Three Coulomb attractions of strengths 3, 2 and 3 between masses 1, 3 and 4

In the 3D continuum (ħ = 1), three particles with masses 1, 3 and 4 have
H = p₁²/2 + p₂²/6 + p₃²/8 − 3/r₁₂ − 2/r₁₃ − 3/r₂₃.
E is the bottom of the spectrum at zero total momentum.

Final and intermediate bounds are rounded outwards (lower ones down, upper ones up), with their coefficients rounded in the safe direction and the minima after the result to the nearest. Gaps come from the printed bounds.

1. Pairs. If the momentum k is conjugate to a separation r, then ak² − g/r is a hydrogen atom, so at least −g²/(4a). A sum of such terms is at least the sum of their minima. If each particle splits its kinetic energy equally among its pairs, they get a = 1/3, 5/16, 7/48, and E ≥ −(9/(1/3) + 4/(5/16) + 9/(7/48))/4 = −3553/140 ≥ −25.38.

2. Pairs at zero total momentum. Each of these momenta is conjugate to its pair's separation, and is squared using p₁ + p₂ + p₃ = 0:
k₁₂ = 0.8p₁ − p₂/5, k₁₂² = 0.8p₁² + p₂²/5 − 0.16p₃²
k₁₃ = 0.8p₁ − p₃/5, k₁₃² = 0.8p₁² − 0.16p₂² + p₃²/5
k₂₃ = p₂/2 − p₃/2, k₂₃² = −p₁²/4 + p₂²/2 + p₃²/2
The kinetic energy is at least 0.411k₁₂² + 0.296k₁₃² + 0.263k₂₃², term by term:
p₁²: 0.8·0.411 + 0.8·0.296 − (1/4)·0.263 ≤ 1/2
p₂²: 0.2·0.411 − 0.16·0.296 + (1/2)·0.263 ≤ 1/6
p₃²: −0.16·0.411 + 0.2·0.296 + (1/2)·0.263 ≤ 1/8
So E ≥ −(9/0.411 + 4/0.296 + 9/0.263)/4 ≥ −17.41.

3. Local energy. The positive ψ = exp(−9r₁₂/4 − 1.6r₁₃ − 36r₂₃/7) cancels every 1/r, and by Barta's inequality E is at least the least value of
Hψ/ψ = −27/8 − 1.6 − 54/7 − 3.6·cos θ₁ − (27/7)·cos θ₂ − (72/35)·cos θ₃,
where θᵢ is the triangle's angle at i. With unit vectors eᵢ along the opposite sides, taken round the triangle, Σ wᵢ cos θᵢ = w₁w₂w₃(Σ 1/wᵢ² − |Σ eᵢ/wᵢ|²)/2. Dropping the square leaves ((27/7)·3.6/(72/35) + (27/7)·(72/35)/3.6 + 3.6·(72/35)/(27/7))/2 = 53283/9800. So E ≥ −18.13.

4. A trial state. Any state's mean energy bounds E from above. Put r₁₂ = x + y, r₁₃ = x + z, r₂₃ = y + z, with volume r₁₂r₁₃r₂₃ dx dy dz. For the weight exp(−αx − βy − γz), let Π = αβγ. In units of 1/Π³, the overlap (the integral of 1) is 2(α + β + γ)(αβ + αγ + βγ) − 4Π, and the integral of 1/r₁₂ is 2α²β² + (α + β + γ)Π. By parts, ψ = e^(−F) has ⟨p²⟩ = ⟨∇²F⟩/2. Take ψ = exp(−3r₁₂/2 − 3r₁₃/2 − 4r₂₃).
ψ² has (α, β, γ) = (6, 11, 11), Π = 726 and overlap 2·28·253 − 4·726 = 11264. 1/r₁₂ gives 2·66² + 20328 = 29040, 1/r₁₃ gives 2·66² + 20328 = 29040 and 1/r₂₃ gives 2·121² + 20328 = 49610.
Then p₁² gives (3/2)·29040 + (3/2)·29040 = 87120, p₂² gives (3/2)·29040 + 4·49610 = 242000 and p₃² gives (3/2)·29040 + 4·49610 = 242000. The kinetic energy is (1/2)·87120 + (1/6)·242000 + (1/8)·242000 = 342430/3 and the net attraction is 3·29040 + 2·29040 + 3·49610 = 294030.
Multiplying the exponents by λ gives ⟨H⟩ ≤ 10.134λ² − 26.103λ. At λ ≈ 1.288, E ≤ −26.103²/(4·10.134) ≤ −16.80.

Result: −17.41 ≤ E ≤ −16.80. Relative to the trial state's total binding, 16.80, the gaps are 51.1% (equal shares), 3.6% (tuned shares) and 7.9% (local energy). A large basis gives −16.83 (uncertified), 0.58 above the lower bound and 0.03 below the upper.

Since ⟨k²⟩ ≥ ⟨1/r⟩², step 2 also shows that the true ground state has Σ a(⟨1/r⟩ − g/(2a))² ≤ 17.41 − 16.80 = 0.61. Hence
⟨1/r₁₂⟩ lies within √(0.61/0.411) of 3/(2·0.411), so between 2.43 and 4.87; the trial state has 3.32.
⟨1/r₁₃⟩ lies within √(0.61/0.296) of 2/(2·0.296), so between 1.94 and 4.82; the trial state has 3.32.
⟨1/r₂₃⟩ lies within √(0.61/0.263) of 3/(2·0.263), so between 4.18 and 7.23; the trial state has 5.67.

Second case. Three particles with masses 1, 3 and 4 have
H = p₁²/2 + p₂²/6 + p₃²/8 − 3/r₁₂ − 2/r₁₃ − 4/r₂₃.

1. Pairs. If each particle splits its kinetic energy equally among its pairs, they get a = 1/3, 5/16, 7/48, and E ≥ −(9/(1/3) + 4/(5/16) + 16/(7/48))/4 = −5233/140 ≥ −37.38.

2. Pairs at zero total momentum.
k₁₂ = 7p₁/8 − p₂/8, k₁₂² = 7p₁²/8 + p₂²/8 − 7p₃²/64
k₁₃ = 5p₁/6 − p₃/6, k₁₃² = 5p₁²/6 − 5p₂²/36 + p₃²/6
k₂₃ = 0.55p₂ − 0.45p₃, k₂₃² = −0.2475p₁² + 0.55p₂² + 0.45p₃²
The kinetic energy is at least 0.4k₁₂² + 0.261k₁₃² + 0.278k₂₃², term by term:
p₁²: (7/8)·0.4 + (5/6)·0.261 − 0.2475·0.278 ≤ 1/2
p₂²: (1/8)·0.4 − (5/36)·0.261 + 0.55·0.278 ≤ 1/6
p₃²: −(7/64)·0.4 + (1/6)·0.261 + 0.45·0.278 ≤ 1/8
So E ≥ −(9/0.4 + 4/0.261 + 16/0.278)/4 ≥ −23.85.

3. Local energy. The positive ψ = exp(−9r₁₂/4 − 1.6r₁₃ − 48r₂₃/7) cancels every 1/r, and by Barta's inequality E is at least the least value of
Hψ/ψ = −27/8 − 1.6 − 96/7 − 3.6·cos θ₁ − (36/7)·cos θ₂ − (96/35)·cos θ₃,
where θᵢ is the triangle's angle at i. Dropping the square leaves ((36/7)·3.6/(96/35) + (36/7)·(96/35)/3.6 + 3.6·(96/35)/(36/7))/2 = 61683/9800. So E ≥ −24.99.

4. A trial state. Take ψ = exp(−r₁₂ − r₁₃ − 7r₂₃/2).
ψ² has (α, β, γ) = (4, 9, 9), Π = 324 and overlap 2·22·153 − 4·324 = 5436. 1/r₁₂ gives 2·36² + 7128 = 9720, 1/r₁₃ gives 2·36² + 7128 = 9720 and 1/r₂₃ gives 2·81² + 7128 = 20250.
Then p₁² gives 9720 + 9720 = 19440, p₂² gives 9720 + (7/2)·20250 = 80595 and p₃² gives 9720 + (7/2)·20250 = 80595. The kinetic energy is (1/2)·19440 + (1/6)·80595 + (1/8)·80595 = 265815/8 and the net attraction is 3·9720 + 2·9720 + 4·20250 = 129600.
Multiplying the exponents by λ gives ⟨H⟩ ≤ 6.1124λ² − 23.841λ. At λ ≈ 1.950, E ≤ −23.841²/(4·6.1124) ≤ −23.24.

Result: −23.85 ≤ E ≤ −23.24. Relative to the trial state's total binding, 23.24, the gaps are 60.8% (equal shares), 2.6% (tuned shares) and 7.5% (local energy). A large basis gives −23.26 (uncertified).

In the trial state at λ = 1.950, ⟨p₁²⟩ ≈ 13.598, ⟨p₂²⟩ ≈ 56.376 and ⟨p₃²⟩ ≈ 56.376. The pair terms of step 2 then average:
12: 0.4·12.779 − 3·3.4868 ≈ −5.35, against the minimum −5.62
13: 0.261·12.898 − 2·3.4868 ≈ −3.61, against the minimum −3.83
23: 0.278·53.010 − 4·7.2641 ≈ −14.32, against the minimum −14.39

Third case. Three particles with masses 1, 3 and 4 have
H = p₁²/2 + p₂²/6 + p₃²/8 − 3/r₁₂ − 2/r₁₃ − 6/r₂₃.

1. Pairs. If each particle splits its kinetic energy equally among its pairs, they get a = 1/3, 5/16, 7/48, and E ≥ −(9/(1/3) + 4/(5/16) + 36/(7/48))/4 = −10033/140 ≥ −71.67.

2. Pairs at zero total momentum.
k₁₂ = 0.9p₁ − p₂/10, k₁₂² = 0.9p₁² + p₂²/10 − 0.09p₃²
k₁₃ = 0.9p₁ − p₃/10, k₁₃² = 0.9p₁² − 0.09p₂² + p₃²/10
k₂₃ = 0.53p₂ − 0.47p₃, k₂₃² = −0.2491p₁² + 0.53p₂² + 0.47p₃²
The kinetic energy is at least 0.381k₁₂² + 0.253k₁₃² + 0.285k₂₃², term by term:
p₁²: 0.9·0.381 + 0.9·0.253 − 0.2491·0.285 ≤ 1/2
p₂²: 0.1·0.381 − 0.09·0.253 + 0.53·0.285 ≤ 1/6
p₃²: −0.09·0.381 + 0.1·0.253 + 0.47·0.285 ≤ 1/8
So E ≥ −(9/0.381 + 4/0.253 + 36/0.285)/4 ≥ −41.44.

3. Local energy. The positive ψ = exp(−9r₁₂/4 − 1.6r₁₃ − 72r₂₃/7) cancels every 1/r, and by Barta's inequality E is at least the least value of
Hψ/ψ = −27/8 − 1.6 − 216/7 − 3.6·cos θ₁ − (54/7)·cos θ₂ − (144/35)·cos θ₃,
where θᵢ is the triangle's angle at i. Dropping the square leaves ((54/7)·(144/35)/3.6 + (54/7)·3.6/(144/35) + (144/35)·3.6/(54/7))/2 = 85683/9800. So E ≥ −44.58.

4. A trial state. Take ψ = exp(−r₁₂/2 − r₁₃/2 − 5r₂₃/2).
ψ² has (α, β, γ) = (2, 6, 6), Π = 72 and overlap 2·14·60 − 4·72 = 1392. 1/r₁₂ gives 2·12² + 1008 = 1296, 1/r₁₃ gives 2·12² + 1008 = 1296 and 1/r₂₃ gives 2·36² + 1008 = 3600.
Then p₁² gives (1/2)·1296 + (1/2)·1296 = 1296, p₂² gives (1/2)·1296 + (5/2)·3600 = 9648 and p₃² gives (1/2)·1296 + (5/2)·3600 = 9648. The kinetic energy is (1/2)·1296 + (1/6)·9648 + (1/8)·9648 = 3462 and the net attraction is 3·1296 + 2·1296 + 6·3600 = 28080.
Multiplying the exponents by λ gives ⟨H⟩ ≤ 2.4871λ² − 20.172λ. At λ ≈ 4.055, E ≤ −20.172²/(4·2.4871) ≤ −40.90.

Result: −41.44 ≤ E ≤ −40.90. Relative to the trial state's total binding, 40.90, the gaps are 75.2% (equal shares), 1.3% (tuned shares) and 9.0% (local energy). A large basis gives −40.92 (uncertified).

In the trial state at λ = 4.055, ⟨p₁²⟩ ≈ 15.309, ⟨p₂²⟩ ≈ 113.97 and ⟨p₃²⟩ ≈ 113.97. The pair terms of step 2 then average:
12: 0.381·14.918 − 3·3.7753 ≈ −5.64, against the minimum −5.91
13: 0.253·14.918 − 2·3.7753 ≈ −3.78, against the minimum −3.95
23: 0.285·110.16 − 6·10.487 ≈ −31.53, against the minimum −31.58